Lowest level of a polyomino of 19 squares with repulsive walls

· · A B C ·
D E F G H I
J K L M N O
P Q · · · ·
R S · · · ·

In the union of these 19 unit squares, a particle has the energy ∫|∇ψ|² + ∮αψ², so that ∂ψ/∂n + αψ = 0 on the boundary. Here α = 3 on every wall. Bound the lowest eigenvalue λ, in the continuum. Then bound the probabilities of some well-occupied squares.

Bounds, including those on probabilities, are rounded outwards (lower ones down, upper ones up). Gaps and the probabilities' ranges come from the printed bounds.

A constant ψ gives λ ≤ (3×22)/19 = 66/19. Along a straight run of squares, the energy per unit probability is at least the lowest level of an interval with the same length and end coefficients.

direction | runs | length | α at the ends | level ≥
along x | ABC | 3 | 3, 3 | 0.741
along x | DEFGHI, JKLMNO | 6 | 3, 3 | 0.222
along x | PQ, RS | 2 | 3, 3 | 1.421
along y | AFL, BGM, CHN | 3 | 3, 3 | 0.741
along y | DJPR, EKQS | 4 | 3, 3 | 0.455
along y | IO | 2 | 3, 3 | 1.421

No square's two runs are cheaper than D's, so slicing gives λ ≥ 0.677.

From above, try a piecewise bilinear ψ with these corner values:

 ·  ·  1  5  5  1  ·
 1  3  8 18 17  6  1
 3 10 16 19 17 11  3
 3  9  6  6  5  4  1
 2  5  1  ·  ·  ·  ·
 0  1  0  ·  ·  ·  ·

Summed over A to S, ∫|∇ψ|² = (930 + 940 + 820 + 268 + 520 + 424 + 16 + 496 + 336 + 256 + 276 + 816 + 952 + 640 + 328 + 168 + 196 + 82 + 84)/6 = 4274/3 and ∫ψ² = (2760 + 5026 + 2290 + 778 + 3340 + 8572 + 11350 + 6094 + 1158 + 1534 + 3900 + 5376 + 5446 + 3394 + 970 + 894 + 1090 + 184 + 150)/36 = 32153/18. The integral of ψ² is 274 where α = 3. So λ ≤ 40440/32153 ≤ 1.258.

Hersch's method gives each shared edge its own number p, and adds p∫ψ² over that edge to the energy on one side and −p∫ψ² on the other, which changes nothing in total. Each square then separates into intervals with these Robin coefficients at their ends (α at walls), and λ is at least the lowest square's level. The table gives each interval's two coefficients and its ground state, with rounded constants and coordinates measured within the square, and adds up the exact levels, each rounded down.

square | x ends: ground state | y ends: ground state | level ≥
A | (3, −0.19): sin(1.05x + 0.34) | (−0.74, 3): sin(0.151(1−y) + 0.050) | 1.112 + 0.022 = 1.134
B | (0.19, 0.35): cos(0.715x − 0.26) | (−0.46, 3): sin(0.785(1−y) + 0.26) | 0.511 + 0.615 = 1.126
C | (−0.35, 3): sin(0.909(1−x) + 0.29) | (−0.61, 3): sin(0.556(1−y) + 0.18) | 0.826 + 0.308 = 1.134
D | (3, −0.65): sin(0.472x + 0.16) | (−0.3, 3): sin(0.958(1−y) + 0.31) | 0.222 + 0.918 = 1.140
E | (0.65, −0.53): sinh(0.465x + 0.90) | (−0.05, 3): sin(1.16(1−y) + 0.37) | −0.216 + 1.343 = 1.127
F | (0.53, −0.1): cos(0.573x − 0.75) | (0.18, 0.74): cos(0.892y − 0.20) | 0.328 + 0.795 = 1.123
G | (0.1, 0.31): cos(0.622x − 0.16) | (0.33, 0.46): cos(0.859y − 0.37) | 0.386 + 0.737 = 1.123
H | (−0.31, 1.01): sin(0.559(1−x) + 0.51) | (0.29, 0.61): cos(0.904y − 0.31) | 0.312 + 0.817 = 1.129
I | (−1.01, 3): sinh(0.797(1−x) + 0.27) | (0.24, 3): sin(1.33(1−y) + 0.42) | −0.636 + 1.772 = 1.136
J | (3, −0.5): sin(0.732x + 0.24) | (0.33, 0.3): cos(0.773y − 0.40) | 0.536 + 0.598 = 1.134
K | (0.5, −0.01): cos(0.644x − 0.66) | (0.85, 0.05): cos(0.846y − 0.79) | 0.415 + 0.716 = 1.131
L | (0.01, −0.01): exp(0.01x) | (3, −0.18): sin(1.06y + 0.34) | −0.001 + 1.129 = 1.128
M | (0.01, 0.28): cos(0.516x − 0.019) | (3, −0.33): sin(0.929y + 0.30) | 0.266 + 0.863 = 1.129
N | (−0.28, 0.7): sin(0.443(1−x) + 0.56) | (3, −0.29): sin(0.968y + 0.31) | 0.196 + 0.936 = 1.132
O | (−0.7, 3): sin(0.336(1−x) + 0.11) | (3, −0.24): sin(1.01y + 0.33) | 0.112 + 1.025 = 1.137
P | (3, −0.3): sin(0.958x + 0.31) | (0.87, −0.33): sin(0.462y + 0.49) | 0.918 + 0.213 = 1.131
Q | (0.3, 3): sin(1.36(1−x) + 0.43) | (0.87, −0.85): sinh(0.846y + 2.1) | 1.853 − 0.715 = 1.138
R | (3, 0): cos(1.19(1−x)) | (3, −0.87): sinh(0.532y + 0.18) | 1.421 − 0.283 = 1.138
S | (0, 3): cos(1.19x) | (3, −0.87): sinh(0.532y + 0.18) | 1.421 − 0.283 = 1.138

Hence λ ≥ 1.123, set by F and G. Subdividing tightens this. Each row below uses the optimal p on its grid for the lower bound, and Rayleigh–Ritz with piecewise biquadratic functions for the upper one. Graded parts grow as 1:3:5:… from both ends.

parts per side | numbers p | functions | lower | upper | gap/upper | time
1 | 27 | 99 | 1.129 | 1.155 | 2.3% | 10 ms
2 equal | 130 | 349 | 1.1440 | 1.1524 | 0.73% | 20 ms
4 graded | 564 | 1305 | 1.1493 | 1.1520 | 0.23% | 50 ms
8 graded | 2344 | 5041 | 1.15120 | 1.15192 | 0.063% | 0.2 s
16 graded | 9552 | 19809 | 1.15173 | 1.15192 | 0.016% | 0.8 s

Add a potential ±v where the ground state has probability P. As a trial state it gives λ(±v) ≤ λ ± vP, so with λ ≤ 1.15192, Hersch's lower bounds on λ(+v) and λ(−v) confine P.

place | v | λ(+v) ≥ | λ(−v) ≥ | proved range of P | best trial state
G | 0.1 | 1.16841 | 1.13416 | 16.4% to 17.8% | 17.1%
F | 0.1 | 1.16498 | 1.13776 | 13.0% to 14.2% | 13.6%
H | 0.1 | 1.16074 | 1.14193 | 8.8% to 10.0% | 9.4%
M | 0.1 | 1.16035 | 1.14252 | 8.4% to 9.4% | 8.9%